Temple and Schur bounds for Cu₅ as a 5-site fragment of the honeycomb lattice

All 5 sites are Cu²⁺ (s = 1/2). H = Σ J Sᵢ·Sⱼ over 4 bonds (model values, cm⁻¹):
J = 40 on 3–4, 3–5
J = 36 on 1–3
J = −10 on 2–4
Bound E(S), the lowest energy of total spin S, and find the ground state's spin.

Bounds are rounded outwards (lower ones down, upper ones up), and the squared elements w and the terms of Schur's sum are rounded up. Errors and differences come from the printed numbers.

With S(…) summing spins, H is H₀ = 40 S(1,4,5)·S₃ plus V = −4 S₁·S₃ − 10 S₂·S₄. If S(1,5), S(1,4,5) and S(1,3,4,5) have spins a, b and c, H₀ has Kambe's levels ε = −20 b(b+1) + 20 c(c+1) − 15. Piece by piece,
  −4 S₁·S₃ ≥ −4×(1/2)×(1/2) = −1
  −10 S₂·S₄ ≥ −10×(1/2)×(1/2) = −2.5
So V ≥ −1 − 2.5 = −3.5.

By Weyl, a sector's nth level is at least its nth ε − 3.5; ρ is this bound for n = 2. Its first Kambe state has ⟨H⟩ = η ≥ E, where each bond of V adds J × projection factors × the dot product of the groups it joins. V's squared elements w to other states follow from 6j symbols, and only nonzero ones are listed. Temple gives E ≥ η − Σw/(ρ − η) if η < ρ. The Schur complement gives E ≥ L if L < ρ and Σ w/(ε − 3.5 − L) ≤ η − L.

S = 3/2, 4 multiplets: (a, b, c) = (1, 3/2, 1) at ε = −50, (0, 1/2, 1) at 10, (1, 1/2, 1) at 10, (1, 3/2, 2) at 30.
  η = −50 − 4×(1/3)×(−5/4) − 10×(5/12)×(1/2) = −605/12, between −50.416667 and −50.416666, and ρ = 6.5.
  To (0, 1/2, 1) at 10: w = 4²×1/6 < 2.6667
  To (1, 1/2, 1) at 10: w = (−2×4 + 10)²×1/72 < 0.055556
  To (1, 3/2, 2) at 30: w = 10²×5/192 < 2.6042
  Temple: E ≥ −50.416667 − 5.326456/56.916666 ≥ −50.5103.
  Schur: L = −50.4983 works, as 2.6667/56.9983 + 0.055556/56.9983 + 2.6042/76.9983 ≤ 0.046786 + 0.000975 + 0.033822 = 0.081583 ≤ 0.081633.

S = 1/2, 5 multiplets: (a, b, c) = (1, 3/2, 1) at ε = −50, (0, 1/2, 0) at −30, (1, 1/2, 0) at −30, (0, 1/2, 1) at 10, …
  η = −50 − 4×(1/3)×(−5/4) − 10×(5/12)×(−1) = −265/6, between −44.166667 and −44.166666, and ρ = −33.5.
  To (1, 1/2, 0) at −30: w = 10²×1/6 < 16.667
  To (0, 1/2, 1) at 10: w = 4²×1/6 < 2.6667
  To (1, 1/2, 1) at 10: w = (−4 − 10)²×1/18 < 10.889
  Temple: E ≥ −44.166667 − 30.2227/10.666666 ≥ −47.0001.
  Schur: L = −45.7829 works, as 16.667/12.2829 + 2.6667/52.2829 + 10.889/52.2829 ≤ 1.356928 + 0.051006 + 0.208271 = 1.616205 ≤ 1.616233.

Diagonalization certifies −50.49438 ≤ E(3/2) ≤ −50.49437. Errors from that upper end, relative to η − E ≈ −50.416666 + 50.49437 = 0.077704, with Schur and Ritz keeping the lowest Kambe states exactly:
  Weyl: ≥ −53.5 (3868%)
  Temple: ≥ −50.5103 (21%)
  1 state: ≥ −50.4983 (5.1%), ≤ −50.416666 (100%)
  3 states: ≥ −50.4969 (3.3%), ≤ −50.4637 (39%)
Second-order perturbation theory, −50.416666 − 2.6667/60 − 0.055556/60 − 2.6042/80 ≈ −50.49459, is too low by 0.28% of η − E.

For other spins Weyl gives E(5/2) ≥ 26.5 from (1, 3/2, 2). So S = 3/2 is lowest, by between −45.7829 + 50.49437 = 4.71147 and −44.166666 + 50.49438 = 6.327714 cm⁻¹.